A stack of three layers of electrons

Fermions with the Coulomb interaction fill parallel planes, each with density 1/(πr_s²) and a neutralizing background in that plane, with no tunnelling. In Hartree units, we bound the ground-state energy per particle, ε, for d = 6, 10 and 20.

Layer | Height z | Charge | r_s | Flavours | Principal masses
1 | 0 | −1 | 6 | 6 | 1, 2
2 | d | −1 | 10 | 6 | 0.5
3 | 2d | −1 | 8 | 2 | 1

Bounds on ε are rounded outwards (lower ones down, upper ones up). Gaps and the trial's gain come from the printed numbers.

A layer with ν flavours has kinetic energy at least t = 1/(ν m r_s²), and its Fermi sea has the exchange energy −8/(3π√ν r_s), with m the masses' geometric mean and exchange reduced by the ellipse. From above, each layer is independently a sea, a polarized sea or a crystal (a polarized determinant of Gaussians on a triangular lattice). Let x be its share of the particles.

Layer | Share x | t | Exchange | Best state | Kinetic | Potential
1 | 400/769 | 0.00327 | −0.0573 | crystal | 0.0299 | −0.1572
2 | 144/769 | 0.00333 | −0.0347 | crystal | 0.0252 | −0.0917
3 | 225/769 | 0.00781 | −0.0750 | crystal | 0.0224 | −0.1179
So Σxt = 0.0046 and ε ≤ −0.106.

From below (Onsager, Lieb–Narnhofer), smear each charge of layer i, and its background, over a ball of radius Rᵢ, and let zᵢⱼ be the layers' distances. By Newton's theorem that can only lower repulsion. The smeared energy is positive, once the self-energies 3x/(5R) are added. A sheet's potential is −2πn|z|, so unsmearing the backgrounds costs xᵢ⟨|zᵢⱼ + h − h′| − zᵢⱼ⟩/r_s,j² for each ordered pair of layers, h and h′ being heights in their balls. Within a layer that's 18xR/(35r_s²). For hollow shells 3/5 and 18/35 become 1/2 and 2/3.

d = 6 | 1 | 2 | 3
R | 6.1 | 6.7 | 7.6
R/r_s | 1.0 | 0.67 | 0.95
self-energy | 0.0512 | 0.0168 | 0.0231
own background | 0.0453 | 0.0065 | 0.0179
The overlap 1–2 (6.1 + 6.7 > 6) costs 0.0023 and 2–3 (6.7 + 7.6 > 6) costs 0.0021. The remaining overlap 1–3 costs less than 0.0001. So ε ≥ 0.0046 − 0.0911 − 0.0697 − 0.0045, which certifies −0.161.

d = 10 | 1 | 2 | 3
R | 6.4 | 8.8 | 8.2
R/r_s | 1.1 | 0.88 | 1.0
self-energy | 0.0488 | 0.0128 | 0.0214
own background | 0.0476 | 0.0085 | 0.0193
The overlap 2–3 (8.8 + 8.2 > 10) costs 0.0005 and 1–2 (6.4 + 8.8 > 10) costs 0.0004. So ε ≥ 0.0046 − 0.0830 − 0.0754 − 0.0009, which certifies −0.155.

d = 20 | 1 | 2 | 3
R | 6.5 | 10.8 | 8.6
R/r_s | 1.1 | 1.1 | 1.1
self-energy | 0.0480 | 0.0104 | 0.0204
own background | 0.0483 | 0.0104 | 0.0202
No two layers' balls overlap. So ε ≥ 0.0046 − 0.0788 − 0.0789, which certifies −0.154.

ε ≥ | d = 6 | d = 10 | d = 20
equal shells | −0.169 (R = 5.2) | −0.163 (R = 5.9) | −0.163 (R = 6)
unequal shells | −0.168 | −0.161 | −0.160
unequal balls | −0.161 | −0.155 | −0.154
best gap/0.111, the trial's gain over Σxt | 50% | 44% | 43%